Cutting a ring of 15 sites into fragments: lower bounds in the Hubbard model

The 15 sites have one orbital each, and the 15 bonds are 1–2–…–15 and 1–15. The Hamiltonian is H = −t Σ hᵢⱼ + U Σ nᵢ↑nᵢ↓, where hᵢⱼ = Σσ (c†ᵢσ cⱼσ + h.c.) hops along a bond. Here t = −1 and U = 12, so energies are in units of |t|.

We bound E₀, the lowest energy of this finite lattice model with 17 electrons, using interacting pieces of at most four sites.

Bounds are rounded outwards (lower ones down, upper ones up, after a tiny safety margin that can shift even round values). Gaps and percentages come from the printed numbers.

From above, the best determinant found, with Sᶻ = 3/2, gives 19.290 and a matrix-product state of bond dimension 200 gives E₀ ≤ 17.287, with a hopping energy of −9.36. For a lower bound, put xᵢ = nᵢ − 1 and qᵢ = xᵢ²/2. Since Σxᵢ = 2, the on-site terms equal 12Σqᵢ + 12, and any multiple μ(Σxᵢ − 2) can be subtracted. If H is cut into pieces, E₀ is at least the sum of their lowest eigenvalues, each taken over all electron numbers N and spins S (Anderson's bound).

Start with the bonds. Each term is shared equally among those of the 15 pieces that contain it. Here μ = 5.4, which leaves a constant of 22.8. Like pieces share a row.

piece | how many | N, S | energy ≥
h₁₂ + 6(q₁ + q₂) − 2.7(x₁ + x₂) | 15 | 3, 1/2 | −0.701

So E₀ ≥ 22.8 − 15×0.701 = 12.285.

The next table tunes the shares, then adds a free-electron piece that spans the whole graph (its minimum is −Σ|one-electron levels|), and then lets overlapping pieces trade terms Sᵢ·Sⱼ, xᵢxⱼ and longer hops that cancel in the sum. Each entry has its own tuned μ.

pieces | how many | sites in each | equal | tuned | free piece | trades | gap/hopping energy | seconds
bonds | 15 | 2 | 13.33 | 13.33 | 13.33 | 13.33 | 42% | 0.1
stars (a site and its neighbours) | 15 | 3 | 15.55 | 15.81 | 15.81 | 15.81 | 16% | 0.2
connected sets of four | 15 | 4 | 15.92 | 16.41 | 16.41 | 16.43 | 9.2% | 0.4

For the connected sets of four, the three steps remove 36%, 0% and 1% of the equal shares' gap.

Here is a whole certificate on the connected sets of four, with the shares from the column “tuned” rounded. Here μ = 4.46, which leaves a constant of 20.92. Copies are images under the symmetries of H. A piece's slack is its mean in the symmetry-averaged trial state less its bound.

piece | copies | N, S | energy ≥ | slack
0.27(h₁₂ + h₃₄) + 0.46h₂₃ + 1.71(q₁ + q₄) + 4.29(q₂ + q₃) − 0.64(x₁ + x₄) − 1.59(x₂ + x₃) | 15 | 4, 0 | −0.301 | 0.059

So E₀ ≥ 20.92 − 15×0.301 = 16.405. The best entry in the table of all the cuts gives 16.43 ≤ E₀ ≤ 17.287.